Weighted clusters for the spin-1/2 Heisenberg model on the J₁–J₂ face-centred cubic lattice, J = (1, 0.6)

Spins 1/2 sit on the infinite J₁–J₂ face-centred cubic lattice. Its 3D cell has one site (A), and A(1,0,0) is A shifted by (1,0,0) cells. Each cell's nine bonds form two symmetry classes:
class 1, J₁ = 1: A–A(1,0,0), A–A(0,1,0), A–A(0,0,1), A–A(1,−1,0), A–A(1,0,1), A–A(0,1,1) (first neighbours, making a connected net)
class 2, J₂ = 0.6: A–A(1,1,1), A–A(1,−1,1), A–A(1,−1,−1) (second neighbours, making separate nets)
H = Σ J Sᵢ·Sⱼ counts each bond once, with ħ = 1. Bound the ground-state energy per site, e.

Bounds are rounded outwards (lower ones down, upper ones up), and a tiny safety margin can shift even round values. Gaps and percentages come from the printed numbers.

Let c₁, c₂ be the means of ⟨S·S⟩ over each class. Then e = 6c₁ + 1.8 c₂. Adding angular momenta shows 6c₂ ≥ −2 on a six-arm star (A, A(1,1,1), A(1,−1,1), A(1,−1,−1), A(−1,1,1), A(−1,1,−1), A(−1,−1,−1)) and 8c₁ + 2c₂ ≥ −3/2 on a 5-site simplex (A, A(1,0,0), A(0,0,−1), A(1,−1,0), A(0,−1,−1)). Multiplying by 0.05 and 0.75 and summing gives e ≥ −1.2250.

Any state bounds e from above. These repeat a unit along the given cell vectors, perhaps with commuting or disjoint gates on top, so that interval arithmetic can evaluate them on the infinite lattice.
optimized unit | repeated by | e ≤
two unentangled spins | (1,0,0) (0,1,2) (0,1,0) | −0.45 + 10⁻⁶
two spins with 18 commuting gates exp(−iθSᶻSᶻ), one a bond, in local axes | (1,0,0) (0,1,2) (0,1,0) | −0.6081
one 16-site cluster | (3,0,1) (1,−2,1) (0,2,2) | −0.5684
one 16-site cluster joined by four 4-site gates | (3,−1,0) (1,−2,1) (0,2,2) | −0.5962

For Anderson's cluster bound, spread one cell's total couplings, 6 for c₁ and 1.8 for c₂, over the matching terms in a cluster, to make an operator W. Averaged over its symmetry copies, ⟨W⟩ = e in the ground state, so e ≥ λ for its lowest eigenvalue λ. The weights can be tuned, and other terms added with weights that cancel over equivalent places, since neither changes that average. These are six of 50 clusters tried with tuned weights, each the best trade-off of bound and simplicity in its size range, except V, picked as a weaker contrast:
I, a 5-site simplex: A, A(1,0,0), A(0,0,−1), A(1,−1,0), A(0,−1,−1)
II, a tetrahedron with four of its 36 neighbours: A, A(1,0,0), A(0,0,−1), A(0,−1,−1), A(1,−1,0), A(1,−1,−1), A(−1,1,0), A(−1,1,−1)
III, a 6-site simplex with five of its 38 neighbours: A, A(1,0,0), A(0,0,−1), A(1,−1,0), A(0,−1,−1), A(1,−1,−1), A(−1,−2,−2), A(−1,−1,−1), A(0,−2,−1), A(−1,−1,−2), A(0,−2,−2)
IV, a class-1 tetrahedron with nine of its 36 neighbours: A, A(1,0,0), A(0,1,0), A(0,0,−1), A(0,1,1), A(0,1,−1), A(0,−1,−1), A(1,1,0), A(1,−1,0), A(1,0,1), A(1,0,−1), A(1,1,1), A(1,−1,−1)
V, A with twelve of its 18 neighbours: A, A(1,0,0), A(−1,0,0), A(0,1,0), A(0,−1,0), A(0,0,1), A(0,0,−1), A(1,−1,0), A(−1,1,0), A(1,0,1), A(−1,0,−1), A(0,1,1), A(0,−1,−1)
VI, a class-1 tetrahedron with twelve of its 36 neighbours: A, A(1,0,0), A(0,1,0), A(0,0,−1), A(1,1,0), A(1,−1,0), A(−1,1,0), A(1,0,1), A(1,0,−1), A(−1,0,−1), A(0,1,1), A(0,1,−1), A(0,−1,−1), A(1,1,1), A(1,−1,−1), A(−1,1,−1)

The table has certified lower bounds on e, with the number of free weights in brackets. The gap is from a row's best bound to the best trial state's energy, relative to that energy's magnitude, 0.6081.
cluster | sites | bonds by class | equal weights | tuned weights | added pair terms | added four-site terms | gap | seconds
I | 5 | 8+2 | −1.3501 | −1.3501 (1) | none free | none free | 122% | <0.1
II | 8 | 15+5 | −1.2407 | −1.1105 (8) | none free | −1.0477 (31) | 72% | 0.4
III | 11 | 24+10 | −1.1787 | −0.9683 (4) | none free | −0.9592 (12) | 58% | 0.6
IV | 13 | 36+9 | −1.1260 | −0.9074 (8) | −0.9051 (12) | not run | 49% | 2
V | 13 | 36+12 | −1.0374 | −1.0234 (1) | none free | −1.0205 (4) | 68% | 1
VI | 16 | 48+12 | −1.0844 | −0.8778 (3) | −0.8742 (4) | not run | 44% | 21
On VI, tuned weights close 43% of the gap from −1.0844 and added pair terms 0.76%. The 11 sites of III beat the 13 of V by 0.0613.

Number the sites of VI from 1 to 16. Each row's terms share its weight evenly.
for | terms | equal weight | mean in a ground state of that W | tuned weight
c₁ | 1–2, 1–3, 1–4, 2–3, 2–4, 3–4 | 0.75 | −0.130 | 1.77
c₁ | 1–6, 1–7, 1–8, 1–10, 1–11, 1–13, 2–5, 2–6, 2–8, 2–9, 2–14, 2–15, 3–5, 3–7, 3–11, 3–12, 3–14, 3–16, 4–9, 4–10, 4–12, 4–13, 4–15, 4–16 | 3 | −0.017 | 3.14
c₁ | 5–9, 5–12, 6–13, 6–15, 7–10, 7–16, 8–11, 8–14, 9–12, 10–16, 11–14, 13–15 | 1.5 | −0.107 | 0.97
c₁ | 5–14, 6–8, 7–11, 9–15, 10–13, 12–16 | 0.75 | −0.539 | 0.12
c₂ | 1–14, 1–15, 1–16, 2–11, 2–12, 2–13, 3–8, 3–9, 3–10, 4–5, 4–6, 4–7 | 1.8 | −0.206 | 1.8
Equal weights let c₁ be −0.539 on 5–14 but −0.017 on the equivalent 1–6. Tuning gives these two terms the weights 0.020 and 0.13, and both means become −0.056 in a mixture of the tuned W's lowest states. For total Sᶻ = 0, 1, 2, 3, 4, W's lowest levels are −0.8780, −0.8773, −0.8773, −0.8773, −0.8773, and no other sector goes below the least of them. With these rounded weights, interval Cholesky factorization proves W ≥ −0.8781, so e ≥ −0.8781. The table's −0.8778 comes from a separate certificate, with the weights tuned to seven decimals.

That optimum still tells apart operators that the lattice makes equivalent. Added terms equalize the set below.
added terms | mean beforehand | weight
S·S on 1–5, 1–9, 1–12, 2–7, 2–10, 2–16, 3–6, 3–13, 3–15, 4–8, 4–11, 4–14 | 0.019 | −0.181
S·S on 5–8, 5–11, 5–15, 5–16, 6–9, 6–10, 6–11, 6–14, 7–8, 7–12, 7–13, 7–14, 8–13, 8–15, 9–13, 9–14, 9–16, 10–11, 10–12, 10–15, 11–16, 12–14, 12–15, 13–16 | 0.054 | 0.181
The five earlier weights are now 1.601, 3.278, 0.963, 0.158, 1.8. With this rounding, W ≥ −0.8743, so e ≥ −0.8743, a gain of 0.0038. The table's −0.8742 comes from a separate certificate, with the weights tuned to seven decimals.

The best lower bound is the table's entry for VI with added pair terms, whose certificate isn't printed. So −0.8742 ≤ e ≤ −0.6081, which is 0.1581 to 0.4242 below the unentangled state's −0.45.
uncertified mean | optimum of cluster VI | best trial state | difference × coefficient in e
c₁ | −0.0508 | −0.0296 | 0.1272
c₂ | −0.3163 | −0.2391 | 0.1390
The last column adds up to 0.2662, which differs from cluster VI's gap of 0.2661 owing to rounding.

Retuning cluster IV, without added terms, at other values of J₂ gives these bounds, beside its uncertified means:
J₂ | e ≥ | c₁ | c₂
0 | −0.9553 | −0.16 | 0.16
0.2 | −0.8741 | −0.16 | 0.11
0.4 | −0.8314 | −0.14 | 0.01
0.8 | −1.1030 | −0.04 | −0.36
1 | −1.3289 | −0.03 | −0.39
1.4 | −1.8043 | −0.02 | −0.40
Used as a trial state at another J₂, the original ground state has energy e + (3c₂)(J₂ − 0.6), which can't be below that row's bound. Since e ≤ −0.6081, J₂ = 1.4 gives c₂ ≥ (−1.8043 + 0.6081)/2.4 ≥ −0.499 and J₂ = 0 gives c₂ ≤ (−0.9553 + 0.6081)/(−1.8) ≤ 0.193.